Entropy of the five-colouring problem on a two-dimensional net with coordination 4, 5, 6 and 7

The infinite net has sites A, B, C and D in each cell (x,y). The bonds are A–A(0,1), A–B, A–B(0,−1), A–B(0,1), A–C(−1,−1), A–C(−1,1), B–D, B–D(0,−1), C–C(0,1), C–D, C–D(0,−1) and their translates, where a bare letter means cell 0. Each site has one of the colours a, b, c, d, e, and δᵢⱼ is 1 for equal colours and 0 otherwise. The Boltzmann weight has a factor (1 − δᵢⱼ) for each bond. Z sums these weights on a box of N sites with free boundaries. Bound p = lim (ln Z)/N, the entropy per site.

Bounds are rounded outwards (lower ones down, upper ones up). Gaps and percentages come from the printed numbers.

Label sublattices by y mod 2, and give the states a, b, c, d, e independent probabilities (1/2, 0, 1/2, 0, 0) on A₀; (0, 0, 0, 0, 1) on A₁; (0, 1/2, 0, 1/2, 0) on B; (0, 0, 0, 1, 0) on C₀; (0, 1, 0, 0, 0) on C₁; (1/3, 0, 1/3, 0, 1/3) on D, which breaks no exclusion. No state has an entropy above p, so p ≥ 0.5345.

Order the sites by y, then x, then letter, and write the weight as a product of one factor W per site, which depends on that site and on a few earlier ones, its shield. Summing over the last site turns its W into a number R(shield), and so on backwards, so each site multiplies Z by between min R and max R. Moving a positive factor from some sites in one W to their translates in another leaves p unchanged, and can make R more even. Each site is numbered 0, and its shield 1, 2, … is the first k of its list, but always includes those before the semicolon, with which it interacts.
A: B(0,−1), A(0,−1), C(−1,−1); C(−1,0), D(0,−1), D(−1,0), A(1,−1), C(0,−1)
B: A, D(0,−1), A(0,−1); C(−1,0), A(1,−1), C(0,−1), D(−1,0), B(1,−1)
C: A(1,−1), D(0,−1), C(0,−1); B, B(1,−1), A, D(1,−1), C(−1,0)
D: C, B; A, C(−1,0), A(1,−1), B(1,−1), C(0,−1), D(1,−1)
Shield states are listed up to permuting the colours. States that break an exclusion within the shield cannot occur, and are left out.

With nothing moved, only the sites that interact with site 0 matter.
A: With the exclusion already obeyed on 1–2, W = (1 − δ₀₁)(1 − δ₀₂)(1 − δ₀₃), so R(aba) = R(abb) = 3, R(abc) = 2.
B: With the exclusion already obeyed on 1–3, W = (1 − δ₀₁)(1 − δ₀₂)(1 − δ₀₃), so R(aab) = R(abb) = 3, R(abc) = 2.
C: With the exclusion already obeyed on 2–3, W = (1 − δ₀₁)(1 − δ₀₂)(1 − δ₀₃), so R(aab) = R(aba) = 3, R(abc) = 2.
D: W = (1 − δ₀₁)(1 − δ₀₂), so R(aa) = 4, R(ab) = 3.
Hence 2 × 2 × 2 × 3 ≤ e^(4p) ≤ 3 × 3 × 3 × 4, and 0.794 ≤ p ≤ 1.171.

At k = 4, move factors from 2,3 of A to 0,4 of A; 1,3 of A to 0,4 of B and 1,2 of D to 0,4 of C.
A: With the exclusion already obeyed on 1–2, 2–4 and 3–4, W = (1 − δ₀₁)(1 − δ₀₂)(1 − δ₀₃) · (3/2)^(δ₀₄ − δ₁₃ − δ₂₃), so R(abac) = R(abbc) = 1 + 2×2/3 = 7/3, R(abba) = R(abca) = 3×2/3 = 2, R(abcd) = 3/2 + 1 = 5/2.
B: With the exclusion already obeyed on 1–3 and 3–4, W = (1 − δ₀₁)(1 − δ₀₂)(1 − δ₀₃) · (3/2)^δ₀₄, so R(aaba) = R(abba) = 3, R(aabc) = R(abbc) = 3/2 + 2 = 7/2, R(abca) = R(abcb) = 2, R(abcd) = 3/2 + 1 = 5/2.
C: With the exclusion already obeyed on 2–3 and 2–4, W = (1 − δ₀₁)(1 − δ₀₂)(1 − δ₀₃) · (4/3)^δ₀₄, so R(aabb) = R(abaa) = 3, R(aabc) = R(abac) = 4/3 + 2 = 10/3, R(abca) = R(abcc) = 2, R(abcd) = 4/3 + 1 = 7/3.
D: With the exclusion already obeyed on 2–3, W = (1 − δ₀₁)(1 − δ₀₂) · (3/4)^δ₁₂, and R = 4×3/4 = 3 always.
Hence 2 × 2 × 2 × 3 ≤ e^(4p) ≤ 5/2 × 7/2 × 10/3 × 3, and 0.794 ≤ p ≤ 1.118.

Next, arbitrary moved factors are optimized for each side separately, the lower one by a local search. The upper bound is then the Markov entropy decomposition, which replaces the entropy per site by that of a site given its shield. Gaps are relative to Δ ≈ 0.987, the midpoint of the best bounds.
k | shield states | p ≥ | p ≤ | gap/Δ | time
2 | 11 | 0.794 | 1.171 | 38% | 0.05 s
3 | 12 | 0.794 | 1.171 | 38% | 0.05 s
4 | 29 | 0.794 | 1.089 | 30% | 0.06 s
5 | 89 | 0.924 | 1.048 | 13% | 0.07 s
6 | 289 | 0.952 | 1.016 | 6.5% | 0.2 s
7 | 1,084 | 0.974 | 1.003 | 2.9% | 0.3 s
8 | 4,322 | 0.981 | 0.992 | 1.1% | 8 s

The Bethe approximation, 0.9958, lies 0.39% of Δ above the best upper bound. At k = 6, the upper bound is 1.171 with nothing moved, no better with one-site factors, 1.023 with pairs, 1.019 with triples and 1.016 with four-site factors, as with all factors.